Stretching zero-point energy of fluorophosphine

Consider the 3 bonds of fluorophosphine (SMILES FP), leaving out all other motion: 1 is P–F (1.616 Å, a = 1.9 Å⁻¹); 2 and 3 are P–H (1.425 Å, a = 1.63 Å⁻¹). With Δrᵢ a bond's extension and aᵢ its Morse parameter, let xᵢ = aᵢΔrᵢ ∈ ℝ, pᵢ = −i∂/∂xᵢ and yᵢ = 1 − exp(−xᵢ). Wilson's kinetic matrix and B3LYP/def2-TZVPP force constants, rounded and without couplings under 0.4%, give symmetric matrices g and f. In cm⁻¹, H = p·gp + y·fy, with

p·gp = 5.17p₁² + 45.9(p₂² + p₃²) − 0.46(p₁p₂ + p₁p₃),
y·fy = 32300y₁² + 30000(y₂² + y₃²) + 1500(y₁y₂ + y₁y₃).

Bound its lowest eigenvalue E. All claims are about this model, not about experiment.

Bounds, including any figure marked "at least", are rounded outwards (lower ones down, upper ones up); within lower bounds, ε and d·η/2 are rounded up, and the bonds' energies down, while the full N is shrunk slightly. The percentages below come from the printed numbers.

Uncoupled, each bond would be a Morse oscillator with energy √(gᵢᵢfᵢᵢ) − gᵢᵢ/4, in all 407.3528 + 2·1161.9814 = 2731.3156. Since |2gᵢⱼpᵢpⱼ| ≤ ε(gᵢᵢpᵢ² + gⱼⱼpⱼ²) for ε = |gᵢⱼ|/√(gᵢᵢgⱼⱼ), and likewise for f, paying for the cross terms leaves the shares (0.97, 0.985, 0.985) of the gᵢᵢ and (0.95, 0.975, 0.975) of the fᵢᵢ. So E ≥ 391.02 + 2·1138.66 = 2668.34, and with one quantum in bond 1 the next level is at least 3442.87.

Completing a square with any vector field F(x) gives p·gp ≥ div F − F·g⁻¹F. Take F = N(y − η) for a matrix N with diagonal d, so that div F = Σdᵢ(1 − yᵢ), and put η = f⁻¹d/2. What remains is a quadratic form, and

E ≥ tr N − d·η/2 whenever f − Nᵀg⁻¹N ⪰ 0.

For N = diag(402.1, 1169.8, 1169.8) that matrix has the pivots 1010, 94.7, 5.41, and E ≥ 2741.7 − 23.73. The choice N = √(gf) makes the matrix vanish. Its trace is half the sum of the harmonic frequencies 816.8, 2346.5, 2346.9, which before their rounding is at least 2755.0965. It has d = (408.30, 1173.40, 1173.40) and η = (0.00542, 0.0194, 0.0194), whose unrounded values give d·η/2 ≤ 23.8950. A rounded version that passes the test exactly is N = [408.3, −1.91, −1.91; 17.07, 1173.39, −0.06; 17.07, −0.06, 1173.39], which gives 2731.185.

From above, take the product of exp(−bᵢ(1 − mᵢ)xᵢ + bᵢyᵢ), with b = (79.04, 25.57, 25.57) and means ⟨y⟩ = m = (0.00542, 0.0194, 0.0194). Its energy is 1354.105 (kinetic) + 1353.708 (variances) + 23.846 (m·fm). Ritz's method multiplies it by polynomials in y. Each distance below is to the best opposite bound, 2731.203100 or 2731.203102, relative to the anharmonic correction 23.8950.

method | bound | distance | time
N diagonal | ≥ 2717.97 | 55% | 20 ms
N full (9 entries) | ≥ 2731.2015 | 0.0067% | 2 ms
degree 0 (1 function) | ≤ 2731.66 | 1.9% | 20 ms
degree 2 (10 functions) | ≤ 2731.2093 | 0.026% | 20 ms
degree 4 (35 functions) | ≤ 2731.203114 | 5.9×10⁻⁵% | 20 ms
degree 6 (84 functions) | ≤ 2731.203102 | 8.4×10⁻⁶% | 20 ms

Temple's inequality, with the variance 0.0007802 at degree 6 and the next level's bound 3442.87, gives E ≥ 2731.203100. That beats the full N. So 2731.203100 ≤ E ≤ 2731.203102 for fluorophosphine, and the uncoupled value is too high by at least 0.11.

Forcing some entries of N to zero, and maximizing its trace again, shows what the 2 kinds of pair with the largest |NᵢⱼNⱼᵢ| are worth; the loss is the fall in the lower bound. Couplings are relative to the geometric mean of the diagonal, and the correlation of the y's is the Ritz state's.

pairs | bonds | in g | in f | correlation | loss
(1,2) (1,3) | P–F, P–H | −0.015 | 0.024 | −0.017 | 9.0
(2,3) | P–H, P–H | 0 | 0 | 0.0002 | <0.3

For other masses, recalculate the full N, and the Ritz value at degree 6 with b and m adapted to the new g. A deuteron on bond 2 makes g₂₂ = 23.7 and 2406.4119 ≤ E ≤ 2406.4135.

Gaps and ratios use the printed bounds unless stated. Intermediate decimals and uncertified values are each rounded from full precision. The final lower bound is from Temple's inequality. The rounded N that is printed proves less.